Bounds on the addition energy of a ring of 9 sites in the extended Hubbard model

The nine sites have one orbital each, and the nine bonds are 1–2–…–9 and 1–9. The Hamiltonian is H = −t Σ hᵢⱼ + U Σ nᵢ↑nᵢ↓ + V Σ (nᵢ − 1)(nⱼ − 1), where hᵢⱼ = Σσ (c†ᵢσ cⱼσ + h.c.) hops along a bond. Here t = 1, U = 3 and V = 1.5 on the bonds, so energies are in units of t.

E(N) is the lowest energy of this finite lattice model with N electrons and any spin. We bound Δ = E(7) + E(5) − 2E(6).

Bounds are rounded outwards (lower ones down, upper ones up). Differences and percentages come from the printed numbers.

The one-electron levels are −2, −1.5321 (twice), −0.3473 (twice), 1 (twice) and 1.8794 (twice), so six free electrons close a shell below a gap of 1.1848. The interaction alone is least for occupations such as 110101010, 201101010 and 202011010, with 5, 6 and 7 electrons.

energy | N = 5 | N = 6 | N = 7 | second difference
free electrons | −8.5963 | −10.1284 | −10.4757 | 1.1848
least interaction energy | 0 | 0 | 0 | 0
best determinant found (upper bounds) | −5.725 | −7.765 | −8.363 | 1.442
Lanczos vector (upper bounds) | −6.310 | −8.442 | −8.967 | 1.607

The Lanczos vectors have spins 1/2, 0 and 1/2. To prove Δ > 0, lower bounds on E(5) and E(7) must add up to more than 2×(−8.442) = −16.884. For each N we minimize ⟨H⟩ over moments for which ⟨A†B⟩ is a positive semidefinite matrix and ⟨A†(Σnᵢ − N)⟩ = 0, averaging over the 18 permutations of the sites that preserve H, and verify the dual solution in interval arithmetic. For N = 5 and 7 every multiplet has a member with total Sᶻ = ½, so that is fixed too. Rung 0 draws A and B from 1, cᵢσ, nᵢ, nᵢ↑nᵢ↓, cᵢ↑cᵢ↓ and the spins Sᵢ, and each later rung adds a family, all together with adjoints, spin-rotated images and i ↔ j.

rung | added | most moments | seconds | E(5) ≥ | E(6) ≥ | E(7) ≥ | Δ ≥ | Δ ≤
0 | – | 43 | 0.09 | −9.062 | −11.448 | −12.002 | −4.180 | 7.619
1 | nᵢ↓cᵢ↑ on the 9 sites | 59 | 0.1 | −8.953 | −11.274 | −11.777 | −3.846 | 7.271
2 | c†c and cc on all 36 pairs (the D, Q and G conditions) | 367 | 3.1 | −6.502 | −8.610 | −9.236 | 1.146 | 1.943
3 | Sᶻᵢcⱼ↑ + S⁻ᵢcⱼ↓ on the 9 bonds | 403 | 3.6 | −6.502 | −8.610 | −9.236 | 1.146 | 1.943
4 | nᵢcⱼ↑ on the 9 bonds | 466 | 3.7 | −6.500 | −8.610 | −9.236 | 1.148 | 1.943
5 | c†ⱼ↓cᵢ↑cᵢ↓ on the 9 bonds | 552 | 4.6 | −6.498 | −8.590 | −9.218 | 1.168 | 1.903
6 | Sᶻᵢcₖ↑ + S⁻ᵢcₖ↓ on the 9 pairs i, k two bonds apart | 663 | 6.8 | −6.484 | −8.578 | −9.205 | 1.195 | 1.879
7 | the spin-½ parts of c†cc, one factor per site, on the 9 connected triples | 1114 | 16 | −6.431 | −8.517 | −9.113 | 1.340 | 1.757

Rung 2 is the first to prove Δ > 0. By the last, six electrons are favoured over both 5 and 7 for every chemical potential between −8.442 + 6.431 = −2.011 and −9.113 + 8.442 = −0.671. From rung 6 on, the interaction provably widens the free gap of 1.1848. The last brackets on the three energies are 0.121, 0.075 and 0.146 wide, which makes that on Δ 0.417 wide, or 26% of the trial states' |Δ|.

Rung 7 gives these bounds when it is told less about the sector.

rung 7 with | E(5) ≥ | E(6) ≥ | E(7) ≥ | Δ ≥ | Δ ≤
no condition on Sᶻ | −6.473 | −8.517 | −9.159 | 1.252 | 1.757
only ⟨Σnᵢ⟩ = N | −6.475 | −8.519 | −9.166 | 1.243 | 1.761

These are some of the last rung's uncertified moments, with the symmetry-averaged trial states' in brackets.

moment | N = 5 | N = 6 | N = 7
⟨n₁⟩ | 0.556 (0.556) | 0.667 (0.667) | 0.778 (0.778)
Σ⟨nᵢ↑nᵢ↓⟩ | 0.313 (0.344) | 0.655 (0.686) | 0.983 (1.046)

Around other electron numbers, rung 7 gives:

N | E(N) ≥ | E(N) ≤ | Δ ≥ | trial Δ | Δ ≤
2 | 3.756 | 3.757 | – | – | –
3 | −0.279 | −0.241 | 0.416 | 0.523 | 0.599
4 | −3.822 | −3.716 | 0.722 | 0.881 | 1.093
5 | −6.431 | −6.310 | 0.281 | 0.462 | 0.704
6 | −8.517 | −8.442 | 1.340 | 1.607 | 1.757
7 | −9.113 | −8.967 | 0.357 | 0.602 | 0.894
8 | −9.060 | −8.890 | 0.495 | 0.772 | 1.112
9 | −8.172 | −8.041 | 0.424 | 0.685 | 0.947
10 | −6.598 | −6.507 | – | – | –